Raising a lower bound with many small moment matrices: 8 electrons in 6 orbitals of carbonyl ylide with its O–C3 bond stretched to 1.45 Å

Carbonyl ylide (C₂H₄O, SMILES C=[O+][CH2-], with its heavy atoms numbered from the left), with its O–C3 bond stretched from 1.29 to 1.45 Å. Bond lengths in Å: C1–O 1.29; C1–H4 1.07. We keep 8 electrons in 6 atom-centred combinations of RHF/6-31G* orbitals, and freeze the other 16. They are 1 = sp(O), 2 = sp(C1→H4), 3 = s(H4), 4 = p(C1), 5 = p(O), 6 = p(C3).

Let a_p and b_p remove an up and a down electron from orbital p, and E_pq = a_p†a_q + b_p†b_q. Then H = Σ h_pq E_pq + ½ Σ (pq|rs) (E_pq E_rs − δ_qr E_ps) is defined by these rounded integrals, with h_pq = h_qp and (pq|rs) = (qp|rs) = (rs|pq). Any others are set to zero. That can drop small repulsion integrals. With that and the rounding, this H is only a model of the active space. Energies are in millihartree.
h11 = −4015, h22 = −3078, h33 = −2370, h44 = −2854, h55 = −3829, h66 = −2199, h12 = −61, h13 = 1, h23 = −428, h45 = −101, h46 = −26, h56 = −49
(11|11) = 900, (11|22) = 330, (11|33) = 249, (11|44) = 328, (11|55) = 742, (11|66) = 301, (22|22) = 828, (22|33) = 510, (22|44) = 605, (22|55) = 343, (22|66) = 192, (33|33) = 817, (33|44) = 377, (33|55) = 247, (33|66) = 151, (44|44) = 596, (44|55) = 356, (44|66) = 203, (55|55) = 830, (55|66) = 322, (66|66) = 563
(12|12) = 2, (14|14) = 2, (15|15) = 77, (23|23) = 15, (24|24) = 69, (34|34) = 5, (45|45) = 5, (56|56) = 4
(11|12) = −2, (11|13) = 12, (11|23) = −5, (11|45) = −15, (11|46) = 5, (11|56) = −18, (22|12) = −17, (22|13) = −4, (22|23) = 8, (22|45) = −7, (22|46) = 10, (22|56) = −5, (33|12) = −10, (33|13) = −4, (33|23) = 24, (33|45) = −3, (33|46) = 2, (33|56) = −3, (44|12) = −6, (44|13) = −3, (44|23) = −9, (44|46) = 9, (44|56) = −4, (55|12) = 3, (55|13) = 7, (55|23) = −8, (55|45) = −12, (55|46) = 6, (55|56) = −17, (66|12) = 3, (66|23) = −4, (66|45) = −3, (66|46) = 9
(12|23) = −2, (14|15) = −6, (14|24) = −5, (15|16) = −5, (15|24) = 6, (24|25) = −4, (24|34) = 4

E₀ is the lowest energy of this finite-basis H for 8 electrons with total spin 0. ⟨H⟩ is linear in the moments γ_pq = ⟨E_pq⟩ and Γ(pq|rs) = ⟨E_pq E_rs⟩ − δ_qr γ_ps, the spin-free one- and two-electron reduced density matrices (RDMs). As H is real, we can take the state to be real, with γ_pq = γ_qp and Γ(pq|rs) = Γ(rs|pq) = Γ(qp|sr). Minimizing ⟨H⟩ over all values of the moments that meet a chosen set of necessary conditions is a semidefinite program, and gives a lower bound (the variational 2-RDM method, or bootstrap).

Our operators are the excitations E_pq, the triplet excitations M_pq = √6 b_p†a_q, the singlet pairs S_pq = b_q a_p + b_p a_q, the triplet pairs T_pq = √6 a_q a_p, the hole pairs S† and T†, and c_p = √2 a_p and c†. The square roots only clear fractions. Averaging a state over all directions of its spin leaves γ and Γ unchanged, so we always do so, for trial states too. Then γ and Γ determine the averages of our operators' products. Normal ordering gives
⟨S_pq†S_rs⟩ = Γ(pr|qs) + Γ(ps|qr)
⟨T_pq†T_rs⟩ = Γ(pr|qs) − Γ(ps|qr)
For holes, add 2δ_pq w_rs + 2δ_rs w_pq − δ_ps w_rq − δ_rq w_ps to each Γ(pq|rs), where w = δ − γ.

The N-representability conditions that we impose are:
- Sum rules, two for the number of electrons and one for the total spin: Σ γ_pp = 8, Σ_r Γ(pq|rr) = 7γ_pq and Σ_r Γ(pr|rq) = −2γ_pq.
- Box bounds: 0 ≤ γ_pp ≤ 2, 0 ≤ Γ(pp|qq) ≤ 4, and any other γ is within ±1 and Γ within ±2.
- ⟨A†A⟩ ≥ 0 for each single operator A above.
- The square O†O has ⟨O†O⟩ ≥ 0 for every real combination O of the operators in a chosen basis, so that their moment matrix ⟨A†B⟩ is positive semidefinite. It has a block for each type of operator, and the constant 1 counts as type E. Complete blocks give the P (S, T), Q (S†, T†) and G (E, M) conditions.

This H is small enough to diagonalize, so we do that first. To make a trial state, we take the main kets of the exact lowest state, and optimize and round their amplitudes. This trial state, which we don't normalize, gives an upper bound. In its kets, pq creates the singlet pair a_p†b_q† + a_q†b_p†, and pp creates a_p†b_p†.
ψ = 100|11 23 46 55⟩ + 92|11 22 46 55⟩ − 72|11 23 45 66⟩ + 71|11 33 46 55⟩ − 70|11 22 45 66⟩ − 58|11 22 55 66⟩ − 53|11 23 55 66⟩ − 52|11 23 44 56⟩ − 49|11 33 45 66⟩ − 47|11 22 44 56⟩ − 42|11 33 44 56⟩ − 34|11 33 55 66⟩ − 31|11 23 44 66⟩ − 30|11 22 44 66⟩ − 24|11 23 44 55⟩ − 24|11 33 44 66⟩ − 21|11 22 44 55⟩ − 19|11 33 44 55⟩ − 10|13 22 46 55⟩ + 8|12 33 46 55⟩ + 7|11 24 36 55⟩ + 7|13 22 55 66⟩ + 6|13 22 45 66⟩ − 5|12 33 55 66⟩ − 4|11 24 35 66⟩ − 4|12 33 45 66⟩ + 4|13 22 44 56⟩ + 3|11 44 55 66⟩ − 3|12 33 44 56⟩ − 2|12 33 44 55⟩ + 2|13 22 44 55⟩ + 2|13 22 44 66⟩ + 2|22 44 55 66⟩ + 2|23 44 55 66⟩ − |12 33 44 66⟩
Its energy is U ≈ −15645.397, and its correlation energy, counted from the determinant of its most occupied natural orbitals, is 72. The orbitals hold 1.99, 1.12, 0.89, 1.10, 1.55 and 1.34 electrons, each rounded separately. By the gap we mean U minus the lower bound, and by a gain or loss a rise or fall of the lower bound. We also solve with complete blocks beforehand, and use that bound and E₀ to judge our progress and decide when to stop.

We start with these operators in the basis:
Complete blocks: E, M, S, T
The bound is then −15665.18.

Small matrices are cheaper than large ones, so instead of enlarging that basis we now choose small sets of operators of one type, and require each set's own moment matrix to be positive semidefinite. Sets may overlap. A step can start a new set, extend one, or merge two, and its cost is the number of new entries below the diagonal. At each step we look for moves that would rule out the current minimizer, and shortlist them by cheap estimates that use ψ. We try each candidate by solving again, and keep the one that gains most for its cost. Those that we show or work through are picked afterwards: the best of each sort of move, and a random sample of the others. Choices are made before rounding, and ties or very near ties are broken arbitrarily. Gains, losses and computed bounds follow from the rounded gaps, so a very small gain or loss shows as zero. Moments, matrix entries, weights and other diagnostics are each rounded from unrounded values, so they can disagree in the last digits, or show as zero when small. Numbers are computed in floating point unless they are called proved. Proved bounds are rounded outwards, and the windows between them come from the printed numbers, as do percentages. By the minimizer we mean the optimal moments, taken near their analytic centre if they aren't unique.

Steps 1 and 2, showing only what we keep:
step | gap | choice | cost | gain
1 | 19.78 | start {S46†, S55†} | 1 | 10.96
2 | 8.82 | start {S56†, S66†} | 1 | 1.91

The dual solution is a certificate: it writes ⟨H⟩ as the bound plus nonnegative terms, such as weighted squares. A term's slack is its value in ψ, so the slacks add up to the gap and show where the bound, or ψ, falls short. In a tight certificate, an operator's square can therefore have a large weight only if the operator nearly annihilates ψ. A certificate's split into squares isn't unique, so squares that we quote in different places can come from different splits.

Step 3. The gap is 6.91. We try 19 candidates, and show 7.
Terms with most slack, taking at most one from each block: the square of E42 − 0.66 E43 + 0.63 E24 + 0.56 E34 + … with weight 64 has 1.9; the square of M14 + 0.95 M16 − 0.76 M34 − 0.71 M24 + … with weight 8.2 has 0.8.
The off-diagonal moments that lower the minimizer's energy most, relative to ψ, are Γ(24|24) = −0.04 (0.00 in ψ; coefficient 69 in ⟨H⟩, counting every term with this moment), Γ(15|15) = −0.028 (−0.003 in ψ; coefficient 77 in ⟨H⟩) and γ12 = 0.095 (0.085 in ψ; coefficient −122 in ⟨H⟩).
The minimizer has Γ(11|11) = 1.972 (1.983 in ψ) and Γ(14|15) = 0.027 (0.006 in ψ; coefficient −12 in ⟨H⟩). For A = S11† and B = S45†,
⟨A†A⟩ = 4 − 4γ11 + 2Γ(11|11) = 0
⟨A†B⟩ = 2Γ(14|15) = 0.054, ⟨B†B⟩ = 2 − γ44 − γ55 + Γ(44|55) + Γ(45|54) = 0.52
So O = A − 0.1B has ⟨O†O⟩ = −0.0056, against 0.0030 in ψ.
candidate | a violated O | ⟨O†O⟩ | in ψ | cost | gain
add S11† to {S46†, S55†} | S11† + 0.4 S55† | −0.029 | 0.012 | 2 | 1.18
add S11† to {S56†, S66†} | S11† + 0.6 S66† | −0.048 | 0.017 | 2 | 0.55
start {S11†, S45†} | S11† − 0.1 S45† | −0.0056 | 0.0030 | 1 | 0.31
start {S11†, S55†} | S11† + 0.4 S55† | −0.029 | 0.012 | 1 | 1.15
start {T15†, T34†} | T15† + 0.04 T34† | −0.0019 | 0.0010 | 1 | 0.19
start {T15†, T35†} | T15† − 0.06 T35† | −0.0031 | 0.00026 | 1 | 0.41
start {T15†, T36†} | T15† + 0.06 T36† | −0.0037 | 0.00088 | 1 | 0.33
We start {S11†, S55†}.

Step 4. The gap is 5.76. We try 22 candidates, and show 5.
Slack in each block or other part of the certificate, leaving out any that rounds to zero: single operators 0.9, E 2.9, M 1.4, S 0.4, S† 0.2.
For A = S15† and B = S26†,
⟨A†A⟩ = 2 − γ11 − γ55 + Γ(11|55) + Γ(15|51) = 0
⟨A†B⟩ = Γ(12|56) + Γ(16|52) = 0.017, ⟨B†B⟩ = 2 − γ22 − γ66 + Γ(22|66) + Γ(26|62) = 0.33
So O = A − 0.05B has ⟨O†O⟩ = −0.00088, against 0.00022 in ψ.
candidate | a violated O | ⟨O†O⟩ | in ψ | cost | gain
merge {S46†, S55†} and {S11†, S55†} | S55† + 0.9 S11† − 0.3 S46† | −0.0074 | 0.00041 | 1 | 0.03
add S11† to {S56†, S66†} | S11† + 0.4 S66† | −0.0078 | 0.0065 | 2 | 0.04
start {S15†, S24†} | S15† − 0.05 S24† | −0.00069 | 0.00031 | 1 | 0.05
start {S15†, S26†} | S15† − 0.05 S26† | −0.00088 | 0.00022 | 1 | 0.10
start {T15†, T25†} | T15† + 0.1 T25† | −0.0035 | 0.00035 | 1 | 0.49
We start {T15†, T25†}.

Step 5. The gap is 5.27. We try 20 candidates, and show 6.
candidate | a violated O | ⟨O†O⟩ | in ψ | cost | gain
merge {S46†, S55†} and {S11†, S55†} | S55† + 0.9 S11† − 0.3 S46† | −0.0091 | 0.00041 | 1 | 0.03
add S44† to {S46†, S55†} | S44† + 0.9 S55† − 0.85 S46† | −0.017 | 0.0022 | 2 | 0.05
start {S15†, S36†} | S15† + 0.05 S36† | −0.00072 | 0.00025 | 1 | 0.05
start {S22†, S23†, S44†} | S22† + 0.7 S23† + 0.4 S44† | −0.050 | 0.046 | 3 | 1.01
start {S23†, S33†, S44†} | S33† + 0.9 S23† + 0.4 S44† | −0.042 | 0.051 | 3 | 0.79
start {T15†, T16†} | T15† + 0.7 T16† | −0.0040 | 0.00066 | 1 | 0.04
We start {S22†, S23†, S44†}.

Step 6. The gap is 4.26. We try 19 candidates, and show 5.
Slack by part: single operators 0.38, E 2.15, M 0.78, S 0.21, S† 0.60, T 0.09, T† 0.05.
Terms with most slack: the square of E42 − 0.71 E63 + 0.7 E53 − 0.55 E43 + … with weight 41 has 1.1; the square of S22† + 0.72 S23† + 0.13 S44† with weight 80 has 0.5.
Off the diagonal, the energy is lowered most by Γ(24|42) = −0.672 (−0.650 in ψ; coefficient 69 in ⟨H⟩), Γ(24|24) = −0.019 (−0.003 in ψ; coefficient 69 in ⟨H⟩) and γ12 = 0.090 (0.085 in ψ; coefficient −122 in ⟨H⟩).
candidate | a violated O | ⟨O†O⟩ | in ψ | cost | gain
merge {S46†, S55†} and {S11†, S55†} | S55† + 0.9 S11† − 0.3 S46† | −0.0074 | 0.00041 | 1 | 0.03
add S46† to {S22†, S23†, S44†} | S44† + 0.9 S22† + 0.6 S23† − 0.5 S46† | −0.027 | 0.0094 | 3 | 0.09
start {S15†, S25†} | S15† + 0.07 S25† | −0.00093 | 0.000023 | 1 | 0.17
start {S44†, S45†} | S44† + 0.8 S45† | −0.0049 | 0.0019 | 1 | 0.02
start {T23†, T46†} | T23† − 0.9 T46† | −0.014 | 0.0034 | 1 | 0.11
We start {S15†, S25†}.

Step 7. The gap is 4.09. We try 19 candidates, and show 7.
candidate | a violated O | ⟨O†O⟩ | in ψ | cost | gain
merge {S46†, S55†} and {S22†, S23†, S44†} | S44† + 0.9 S22† + 0.6 S23† − 0.5 S46† | −0.026 | 0.0094 | 6 | 0.14
add S44† to {S46†, S55†} | S55† + 0.8 S44† − 0.8 S46† | −0.011 | 0.0022 | 2 | 0.06
add S45† to {S22†, S23†, S44†} | S44† + 0.8 S45† | −0.0055 | 0.0019 | 3 | 0.06
add S46† to {S22†, S23†, S44†} | S44† + 0.9 S22† + 0.6 S23† − 0.5 S46† | −0.026 | 0.0094 | 3 | 0.10
start {S44†, S45†} | S44† + 0.8 S45† | −0.0055 | 0.0019 | 1 | 0.02
start {S44†, S56†} | S44† + S56† | −0.012 | 0.0064 | 1 | 0.03
start {T23†, T45†} | T23† + T45† | −0.015 | 0.0030 | 1 | 0.14
We start {T23†, T45†}.

Step 8. The gap is 3.95. We try 19 candidates, and show 6.
For A = S44† and B = S45†,
⟨A†A⟩ = 4 − 4γ44 + 2Γ(44|44) = 0.2982
⟨A†B⟩ = −2γ45 + 2Γ(44|45) = −0.3943, ⟨B†B⟩ = 2 − γ44 − γ55 + Γ(44|55) + Γ(45|54) = 0.512
So O = A + 0.8B has ⟨O†O⟩ = −0.0050, against 0.0019 in ψ.
candidate | a violated O | ⟨O†O⟩ | in ψ | cost | gain
merge {S46†, S55†} and {S11†, S55†} | S55† + 0.9 S11† − 0.3 S46† | −0.0050 | 0.00041 | 1 | 0.01
merge {S46†, S55†} and {S22†, S23†, S44†} | S44† + 0.9 S22† + 0.6 S23† − 0.5 S46† | −0.035 | 0.0094 | 6 | 0.23
add S45† to {S22†, S23†, S44†} | S44† + 0.8 S22† + 0.7 S45† + 0.6 S23† | −0.032 | 0.0042 | 3 | 0.16
add S56† to {S22†, S23†, S44†} | S44† + S56† | −0.012 | 0.0064 | 3 | 0.05
add T46† to {T23†, T45†} | T23† − T46† | −0.014 | 0.0036 | 2 | 0.11
start {T23†, T46†} | T23† − T46† | −0.014 | 0.0036 | 1 | 0.09
We start {T23†, T46†}.

Step 9. The gap is 3.86. We try 20 candidates, and show 7.
candidate | a violated O | ⟨O†O⟩ | in ψ | cost | gain
merge {S46†, S55†} and {S11†, S55†} | S55† + 0.9 S11† − 0.3 S46† | −0.0046 | 0.00041 | 1 | 0.00
merge {S46†, S55†} and {S22†, S23†, S44†} | S44† + 0.9 S22† + 0.6 S23† − 0.5 S46† | −0.051 | 0.0094 | 6 | 0.40
merge {T23†, T45†} and {T23†, T46†} | T45† − 0.9 T46† | −0.0031 | 0.0047 | 1 | 0.02
add S12† to {S22†, S23†, S44†} | S12† − 0.9 S22† − 0.7 S23† − 0.16 S44† | −0.0038 | 0.0084 | 3 | 0.04
add S46† to {S22†, S23†, S44†} | S44† + 0.9 S22† + 0.6 S23† − 0.5 S46† | −0.051 | 0.0094 | 3 | 0.32
add T14† to {T15†, T25†} | T15† − 0.8 T14† + 0.2 T25† | −0.0029 | 0.00056 | 2 | 0.03
start {T45†, T56†} | T45† − T56† | −0.0043 | 0.00072 | 1 | 0.05
We add S46† to {S22†, S23†, S44†}.

Step 10. The gap is 3.54. We try 21 candidates, and show 7.
candidate | a violated O | ⟨O†O⟩ | in ψ | cost | gain
merge {S46†, S55†} and {S22†, S23†, S44†, S46†} | S22† + 0.8 S55† + 0.7 S23† − 0.3 S44† | −0.014 | 0.010 | 3 | 0.08
add S45† to {S22†, S23†, S44†, S46†} | S44† + 0.8 S22† + 0.7 S45† + 0.5 S23† | −0.023 | 0.012 | 4 | 0.12
add T14† to {T15†, T25†} | T15† − 0.9 T14† + 0.2 T25† | −0.0049 | 0.00071 | 2 | 0.06
start {S11†, S44†, S45†} | S11† + 0.9 S44† + 0.6 S45† | −0.033 | 0.0036 | 3 | 0.04
start {S44†, S56†} | S44† + S56† | −0.012 | 0.0064 | 1 | 0.03
start {S55†, S56†} | S55† + 0.6 S56† | −0.0018 | 0.00019 | 1 | 0.02
start {T13†, T56†} | T56† − 0.8 T13† | −0.0049 | 0.00023 | 1 | 0.03
We start {S44†, S56†}.

Step 11. The gap is 3.51. We try 20 candidates, and show 6.
For A = T15†, B = T14† and C = T25†,
⟨A†A⟩ = 6 − 3γ11 − 3γ55 + Γ(11|55) − Γ(15|51) = 0.0023
⟨A†B⟩ = −3γ45 + Γ(11|45) − Γ(14|51) = −0.0035, ⟨B†B⟩ = 6 − 3γ11 − 3γ44 + Γ(11|44) − Γ(14|41) = 0.0173
⟨A†C⟩ = −3γ12 + Γ(12|55) − Γ(15|52) = −0.037, ⟨B†C⟩ = Γ(12|45) − Γ(15|42) = 0.099, ⟨C†C⟩ = 6 − 3γ22 − 3γ55 + Γ(22|55) − Γ(25|52) = 0.58
So O = A − 0.9B + 0.2C has ⟨O†O⟩ = −0.0046, against 0.00071 in ψ.
candidate | a violated O | ⟨O†O⟩ | in ψ | cost | gain
merge {S46†, S55†} and {S22†, S23†, S44†, S46†} | S22† + S55† + 0.7 S23† − 0.4 S44† | −0.020 | 0.012 | 3 | 0.05
add S11† to {S22†, S23†, S44†, S46†} | S11† + 0.8 S44† − 0.4 S46† | −0.024 | 0.0022 | 4 | 0.02
add S55† to {S44†, S56†} | S56† + 0.8 S55† + 0.5 S44† | −0.0040 | 0.0022 | 2 | 0.04
add T14† to {T15†, T25†} | T15† − 0.9 T14† + 0.2 T25† | −0.0046 | 0.00071 | 2 | 0.06
start {T13†, T46†} | T13† + T46† | −0.012 | 0.0026 | 1 | 0.02
start {T46†, T56†} | T56† + 0.8 T46† | −0.0026 | 0.0014 | 1 | 0.03
We start {T46†, T56†}.

Step 12. The gap is 3.48. We try 22 candidates, and show 7.
candidate | a violated O | ⟨O†O⟩ | in ψ | cost | gain
merge {S46†, S55†} and {S11†, S55†} | S11† + S55† − 0.3 S46† | −0.0066 | 0.00040 | 1 | 0.01
merge {T23†, T46†} and {T46†, T56†} | T23† + T56† | −0.0073 | 0.0033 | 1 | 0.03
add S11† to {S22†, S23†, S44†, S46†} | S11† + 0.8 S44† − 0.4 S46† | −0.029 | 0.0022 | 4 | 0.02
add S45† to {S22†, S23†, S44†, S46†} | S22† + S45† + 0.8 S46† + 0.7 S23† | −0.036 | 0.0079 | 4 | 0.09
start {T12†, T23†, T56†} | T56† + 0.8 T23† − 0.7 T12† | −0.012 | 0.0022 | 3 | 0.05
start {T13†, T45†} | T45† − 0.9 T13† | −0.0075 | 0.0010 | 1 | 0.03
start {T13†, T46†} | T46† + 0.9 T13† | −0.012 | 0.0025 | 1 | 0.02
We start {T13†, T45†}.

Step 13. The gap is 3.45. We try 22 candidates, and show 9.
The minimizer has Γ(23|32) = 0.568 (0.560 in ψ; coefficient 15 in ⟨H⟩) and Γ(56|65) = −0.750 (−0.755 in ψ; coefficient 4 in ⟨H⟩). For A = T23† and B = T56†,
⟨A†A⟩ = 6 − 3γ22 − 3γ33 + Γ(22|33) − Γ(23|32) = 0.000
⟨A†B⟩ = Γ(25|36) − Γ(26|35) = −0.0036, ⟨B†B⟩ = 6 − 3γ55 − 3γ66 + Γ(55|66) − Γ(56|65) = 0
So O = A + B has ⟨O†O⟩ = −0.0072, against 0.0033 in ψ.
candidate | a violated O | ⟨O†O⟩ | in ψ | cost | gain
merge {S46†, S55†} and {S11†, S55†} | S11† + S55† − 0.3 S46† | −0.0085 | 0.00040 | 1 | 0.01
merge {T23†, T46†} and {T46†, T56†} | T23† + T56† | −0.0072 | 0.0033 | 1 | 0.02
add S11† to {S56†, S66†} | S11† + 0.9 S66† + 0.3 S56† | −0.015 | 0.0019 | 2 | 0.00
add S13† to {S56†, S66†} | S66† − 0.5 S13† + 0.4 S56† | −0.0056 | 0.0036 | 2 | 0.03
add S23† to {S56†, S66†} | S66† + 0.44 S56† + 0.03 S23† | −0.00087 | 0.0011 | 2 | 0.03
add S11† to {S22†, S23†, S44†, S46†} | S11† + 0.8 S44† − 0.4 S46† | −0.032 | 0.0022 | 4 | 0.02
add S45† to {S22†, S23†, S44†, S46†} | S22† + S45† + 0.8 S46† + 0.7 S23† | −0.035 | 0.0079 | 4 | 0.09
add T56† to {T23†, T46†} | T23† + T56† | −0.0072 | 0.0033 | 2 | 0.02
start {T23†, T56†} | T23† + T56† | −0.0072 | 0.0033 | 1 | 0.02
We merge {T23†, T46†} and {T46†, T56†}.

Step 14. The gap is 3.43. We try 24 candidates, and show 6.
candidate | a violated O | ⟨O†O⟩ | in ψ | cost | gain
merge {S46†, S55†} and {S44†, S56†} | S56† + 0.8 S55† + 0.5 S44† | −0.0039 | 0.0022 | 4 | 0.08
merge {S22†, S23†, S44†, S46†} and {S44†, S56†} | S22† − S56† + 0.7 S23† − 0.5 S46† | −0.025 | 0.0052 | 3 | 0.03
add S11† to {S22†, S23†, S44†, S46†} | S11† + 0.8 S44† − 0.4 S46† | −0.034 | 0.0022 | 4 | 0.02
add S55† to {S44†, S56†} | S56† + 0.8 S55† + 0.5 S44† | −0.0039 | 0.0022 | 2 | 0.05
start {S11†, S66†} | S11† + 0.3 S66† | −0.0059 | 0.0032 | 1 | 0.01
start {T45†, T56†} | T45† − T56† | −0.0032 | 0.00072 | 1 | 0.02
We add S55† to {S44†, S56†}.

Steps 15 to 21, showing only what we keep:
step | gap | choice | cost | gain
15 | 3.38 | merge {S22†, S23†, S44†, S46†} and {S44†, S55†, S56†} | 6 | 0.12
16 | 3.26 | start {T45†, T56†} | 1 | 0.02
17 | 3.24 | start {T14†, T16†, T25†} | 3 | 0.10
18 | 3.14 | add S13† to {S56†, S66†} | 2 | 0.06
19 | 3.08 | add T24† to {T15†, T25†} | 2 | 0.04
20 | 3.04 | start {T16†, T26†} | 1 | 0.02
21 | 3.02 | add S45† to {S22†, S23†, S44†, S46†, S55†, S56†} | 6 | 0.09

We stop here, because the gap meets our target of 3.02. We did try 20 more candidates, which would have gained up to 0.052, but we leave them out. We end with 12 sets and 40 entries, for which the bound is −15648.325 and the gap is 2.928:
set | loss if removed
S46†, S55† | 0.000
S11†, S55† | 0.85
S15†, S25† | 0.22
S13†, S56†, S66† | 0.68
S22†, S23†, S44†, S45†, S46†, S55†, S56† | 1.89
T23†, T45† | 0.25
T13†, T45† | 0.047
T23†, T46†, T56† | 0.45
T45†, T56† | 0.11
T14†, T16†, T25† | 0.16
T15†, T24†, T25† | 0.57
T16†, T26† | 0.027
Merging all the sets of each type would take 121 entries and leave a gap of 2.738.

Completing every block, which gives all of P, Q and G, would leave a gap of 2.456. Adding the T1 and T2 conditions as well, ⟨O†O + OO†⟩ ≥ 0 for every cubic O, would leave 0.342.

The sum-of-squares certificate for the conditions that we chose, rounded to rational numbers and verified in exact arithmetic, proves E₀ ≥ −15648.325. These are some of its main squares:
weight | operator | slack
389 | E33 + 0.38 E23 − 0.3 E32 − 1.01 + … | 0.19
251 | E22 − 0.47 E23 + 0.34 E32 − 0.89 + … | 0.11
47 | M23 + 0.71 M33 − 0.56 M32 − 0.55 M22 + … | 0.14
26 | S23 − 0.82 S22 − 0.31 S33 − 0.29 S44 + … | 0.14
21 | M22 + 0.51 M66 + 0.48 M32 + 0.46 M64 + … | 0.13
17 | M55 − 0.75 M64 + 0.62 M65 + 0.58 M66 + … | 0.08
The operator E33 − 0.9 E32 takes an electron from the antibonding combination of s(H4) and sp(C1→H4), φ3 − 0.9φ2 (where φ_p is orbital p), which holds only 0.03 electrons. So its square averages to only 0.054 in ψ, against 1.2 for E33 alone.
The operator E22 − 1.1 E23 takes an electron from the antibonding combination of sp(C1→H4) and s(H4), φ2 − 1.1φ3, which holds only 0.03 electrons. So its square averages to only 0.057 in ψ, against 1.7 for E22 alone.
The operator M23 + 0.9 M33 puts an electron into the bonding combination of sp(C1→H4) and s(H4), φ2 + 0.9φ3, which already holds 1.98 electrons. So its square averages to only 0.058 in ψ, against 0.93 for M23 alone.

With the trial state, we have proved −15648.325 ≤ E₀ ≤ −15645.396, a window of 2.929, or 4.1% of ψ's correlation energy. Our earlier diagonalization gave E₀ ≈ −15645.722, so the lower bound is off by 2.603 and the upper by 0.326.